Certifying the spin gap of oxamide in the Hubbard model

The molecule is C₂H₄N₂O₂, with the SMILES NC(=O)C(N)=O. Its six heavy atoms, numbered in that order, have one π orbital each, and the five bonds are 1–2–3, 4–5, 2–4 and 4–6. The Hamiltonian is H = −t Σ hᵢⱼ + Σ εᵢnᵢ + U Σ nᵢ↑nᵢ↓, where hᵢⱼ = Σσ (c†ᵢσ cⱼσ + h.c.) hops along a bond. Here t = 1 and U = 1, so energies are in units of t. The site energy εᵢ is −2 on nitrogens 1 and 5, −1 on oxygens 3 and 6, and 0 elsewhere.

For eight π electrons in this finite lattice model, E(S) is the lowest energy with total spin S. Which spin lies lowest, and by how much?

Bounds are rounded outwards (lower ones down, upper ones up). Gaps and percentages come from the rounded numbers.

The Hückel levels are −2.802, −2.377, −1.445, −1.274, 0.247 and 1.651, so eight free electrons close a shell below a gap of 1.521. Atom by atom, the frontier orbitals are (0.24, −0.18, −0.64, 0.18, −0.24, 0.64) at −1.274 and (0.23, −0.52, 0.42, −0.52, 0.23, 0.42) at 0.247.

S | multiplets | free electrons | E(S) ≤ (numerical eigenvector)
0 | 105 | −15.80 | −12.854
1 | 105 | −14.28 | −11.661
2 | 15 | −11.18 | −9.179

The trial states suggest Δ = E(1) − E(0) ≈ 1.193, but a positive lower bound on Δ needs a lower bound on E(1) above −12.854. We minimize ⟨H⟩ over moments for which ⟨A†B⟩ is a positive semidefinite matrix, and verify the dual solution in interval arithmetic. The sector enters as ⟨A†Z⟩ = 0 for Z = Σnᵢ − 8 and the total Sᶻ − S and S⁺, which annihilate a multiplet's top state. Moments are averaged over the symmetry (1↔5, 2↔4, 3↔6). Rung 0 draws A and B from 1, cᵢσ, nᵢ, nᵢ↑nᵢ↓, cᵢ↑cᵢ↓ and the spins Sᵢ, and each later rung adds a family, all together with adjoints, spin-rotated images and i ↔ j.

rung | added | moments | seconds | E(0) ≥ | E(1) ≥ | Δ ≥ | Δ ≤
0 | – | 66 and 117 | 0.2 | −13.363 | −12.191 | 0.663 | 1.702
1 | nᵢ↓cᵢ↑ on the 6 atoms | 90 and 165 | 0.2 | −12.871 | −11.713 | 1.141 | 1.210
2 | Sᶻᵢcⱼ↑ + S⁻ᵢcⱼ↓ on the 5 bonds | 149 and 292 | 0.5 | −12.860 | −11.674 | 1.180 | 1.199
3 | Sᶻᵢcₖ↑ + S⁻ᵢcₖ↓ on the 6 pairs i, k two bonds apart | 253 and 539 | 1.2 | −12.857 | −11.670 | 1.184 | 1.196

Rung 0 is the first to prove Δ > 0, and the last bracket is 1.0% as wide as the expected gap. For the other spins, a certified diagonalization gives E(2) ≥ −9.180. So the ground state is a singlet, and these bounds put every other spin at least 1.184 higher. Here the sectors are small enough for verified Cholesky factorizations of H − E. With the numerical eigenvectors they give −12.8541 ≤ E(0) ≤ −12.8540 and −11.6613 ≤ E(1) ≤ −11.6612, so 1.1927 ≤ Δ ≤ 1.1929. The differences of each rung's two lower bounds, 1.158, 1.186 and 1.187 from rung 1 on, are only estimates. At rung 3, a rotation-invariant mixture with only ⟨S²⟩ ≥ 2 has 253 moments and gives E(1) ≥ −12.352, a loss of 0.682. Keeping Sᶻ = 1 but dropping the condition on S⁺ gives −11.670, with no loss at these digits.

Some uncertified moments at rung 3, beside the symmetry-averaged trial states', are:

moment | S = 0, optimum | S = 0, trial | S = 1, optimum | S = 1, trial
⟨Sᶻ₁⟩ | 0.000 | 0.000 | 0.062 | 0.062
⟨Sᶻ₂⟩ | 0.000 | 0.000 | 0.133 | 0.132
⟨Sᶻ₃⟩ | 0.000 | 0.000 | 0.305 | 0.306
⟨h₁₂⟩ | 0.965 | 0.965 | 0.814 | 0.814
⟨h₂₃⟩ | 1.522 | 1.523 | 0.848 | 0.846
⟨h₂₄⟩ | 0.632 | 0.629 | 1.166 | 1.172
electrons per orbital at −2.377 | 1.994 | 1.994 | 1.995 | 1.996
electrons per orbital at −1.445 | 1.990 | 1.990 | 1.984 | 1.990
electrons per orbital at −1.274 | 1.985 | 1.987 | 1.014 | 1.006
electrons per orbital at 0.247 | 0.032 | 0.030 | 0.997 | 1.000